A particle in a polyiamond of 31 triangles

·· ·· ·· ·· ·· ·· ▲A ·· ·· ··
·· ·· ·· ▲B ▼C ▲D ▼E ▲F ▼G ··
·· ▼H ▲I ▼J ▲K ▼L ▲M ▼N ▲O ··
▼P ▲Q ▼R ▲S ▼T ▲U ▼V ▲W ▼X ▲Y
·· ▼Z ▲a ▼b ·· ▼c ·· ▼d ▲e ··

These equilateral triangles of side 1 are joined along their common edges. Bound the lowest eigenvalue λ₁ of the continuum −∇² with hard walls. How much must be known about the higher levels?

Bounds are rounded outwards (lower ones down, upper ones up), and the tabulated levels μ are rounded down and Ritz values up. Gaps come from the printed bounds.

The area is 31√3/4, so Faber–Krahn gives λ₁ ≥ 1.353. Along the three lattice directions, chord lengths ℓ are at most (5, 4, 4) in L and V; (4, 4, 4) in M and N; (5, 5, 3) in S and T. Each chord costs at least π²/ℓ², |∇ψ|² is 2/3 of the three squared derivatives' sum, and no triangle, listed or not, has a smaller Σ1/ℓ² than the first, so λ₁ ≥ (2π²/3)(1/25 + 1/16 + 1/16) ≥ 1.085.

Crouzeix–Raviart functions are linear on each triangle and match only at edge midpoints. Their lowest level μ obeys μu = 16u − 4s, where s sums u over the other edges of an edge's two triangles. By Collatz–Wielandt, the largest s/u for any positive u on the 36 inner edges bounds μ from below:

edge | u | s | s/u ≤
AE | 25 | 49 + 41 = 90 | 3.600
BC | 23 | 40 + 40 = 80 | 3.479
BJ | 40 | 23 + 50 + 70 = 143 | 3.575
CD | 40 | 23 + 49 + 71 = 143 | 3.575
DE | 49 | 25 + 40 + 71 + 41 = 177 | 3.613
DL | 71 | 40 + 49 + 84 + 83 = 256 | 3.606
EF | 41 | 25 + 49 + 25 + 49 = 148 | 3.610
FG | 25 | 41 + 49 = 90 | 3.600
FN | 49 | 41 + 25 + 69 + 40 = 175 | 3.572
HI | 26 | 50 + 44 = 94 | 3.616
IJ | 50 | 40 + 26 + 44 + 70 = 180 | 3.600
IR | 44 | 26 + 50 + 34 + 49 = 159 | 3.614
JK | 70 | 40 + 50 + 84 + 79 = 253 | 3.615
KL | 84 | 71 + 70 + 79 + 83 = 303 | 3.608
KT | 79 | 70 + 84 + 64 + 68 = 286 | 3.621
LM | 83 | 71 + 84 + 69 + 76 = 300 | 3.615
MN | 69 | 49 + 83 + 76 + 40 = 248 | 3.595
MV | 76 | 83 + 69 + 66 + 57 = 275 | 3.619
NO | 40 | 49 + 69 + 26 = 144 | 3.600
OX | 26 | 40 + 36 + 18 = 94 | 3.616
PQ | 14 | 34 + 16 = 50 | 3.572
QR | 34 | 44 + 14 + 16 + 49 = 123 | 3.618
QZ | 16 | 14 + 34 + 8 = 56 | 3.500
RS | 49 | 44 + 34 + 64 + 35 = 177 | 3.613
ST | 64 | 79 + 49 + 35 + 68 = 231 | 3.610
Sb | 35 | 49 + 64 + 12 = 125 | 3.572
TU | 68 | 79 + 64 + 66 + 37 = 246 | 3.618
UV | 66 | 76 + 68 + 37 + 57 = 238 | 3.607
Uc | 37 | 68 + 66 = 134 | 3.622
VW | 57 | 76 + 66 + 36 + 28 = 206 | 3.615
WX | 36 | 26 + 57 + 28 + 18 = 129 | 3.584
Wd | 28 | 57 + 36 + 8 = 101 | 3.608
XY | 18 | 26 + 36 = 62 | 3.445
Za | 8 | 16 + 12 = 28 | 3.500
ab | 12 | 35 + 8 = 43 | 3.584
de | 8 | 28 | 3.500

So μ ≥ 16 − 4×134/37 = 56/37, from Uc. Liu's bound 1/λ₁ ≤ 1/μ + (0.1893h)² allows for what such functions miss on triangles of side h. With h = 1 it gives λ₁ ≥ 1.435. From above, take a continuous piecewise linear ψ with these values on the lattice with h = 1/2, where dots lie on the wall:

                             ·
                           ·   ·
                 ·   ·   ·   3   ·   ·   ·
               ·   6   9  10   8   3   ·
     ·   ·   ·   9  14  16  15   9   ·
       ·   3   9  15  19  19  15   8   ·
 ·   ·   ·   7  13  17  18  16  11   5   ·
   ·   1   5   9  11  12  11   9   6   2   ·
     ·   2   5   5   ·   4   ·   3   ·   ·   ·
       ·   2   2   ·   ·   ·   ·   1   ·
         ·   ·   ·       ·       ·   ·   ·

With Σψ² = 4399 and Σψψ′ = 11487 over neighbouring pairs, λ₁ ≤ 32(13197 − 11487)/(13197 + 11487) ≤ 2.217. On finer meshes, the same two methods give:

h | edges | μ | lower | upper | gap/upper | time
1/2 | 165 | 1.8245 | 1.795 | 2.206 | 19% | 20 ms
1/4 | 702 | 1.9229 | 1.914 | 2.066 | 7.4% | 40 ms
1/8 | 2892 | 1.9618 | 1.959 | 2.018 | 2.9% | 90 ms
1/16 | 11736 | 1.977 | 1.976 | 2.000 | 1.2% | 1.0 s (also bounding λ₂ to λ₅)

The finest mesh also proves λ₂ ≥ ρ = 3.79. For a normalized trial state u of energy Λ < ρ and a field σ with div σ = −Λu, let η² = ∫|σ − ∇u|². Lehmann–Goerisch gives 1/λ₁ ≤ 1/Λ + ρη²/(Λ²(ρ − Λ)).

degree | triangles | η² | lower | upper Λ | gap/upper | time
2 | 124 | 0.043 | 1.930 | 2.019 | 4.4% | 30 ms
4 | 124 | 0.011 | 1.972 | 1.9951 | 1.2% | 40 ms
2 | 284, graded | 0.0059 | 1.981 | 1.994 | 0.65% | 30 ms
4 | 444, graded | 5.1×10⁻⁵ | 1.98824 | 1.988356 | 0.0058% | 0.1 s

Keep degree 4 without grading, whose lowest Ritz values are 1.996, 3.825, 5.408 and 6.330. With n states, ρ must bound level n + 1 and exceed the n-th of these.

n | source of ρ | ρ | λ₁ ≥ | gap/1.996
1 | two equal discs (Krahn–Szegő) | 2.70 | 1.954 | 2.1%
1 | h = 1/2 | 3.40 | 1.969 | 1.4%
1 | h = 1/4 | 3.66 | 1.971 | 1.3%
1 | h = 1/16 | 3.79 | 1.972 | 1.2%
2 | h = 1/16 | 5.36 | 1.977 | 0.95%
4 | h = 1/16 | 8.04 | 1.980 | 0.80%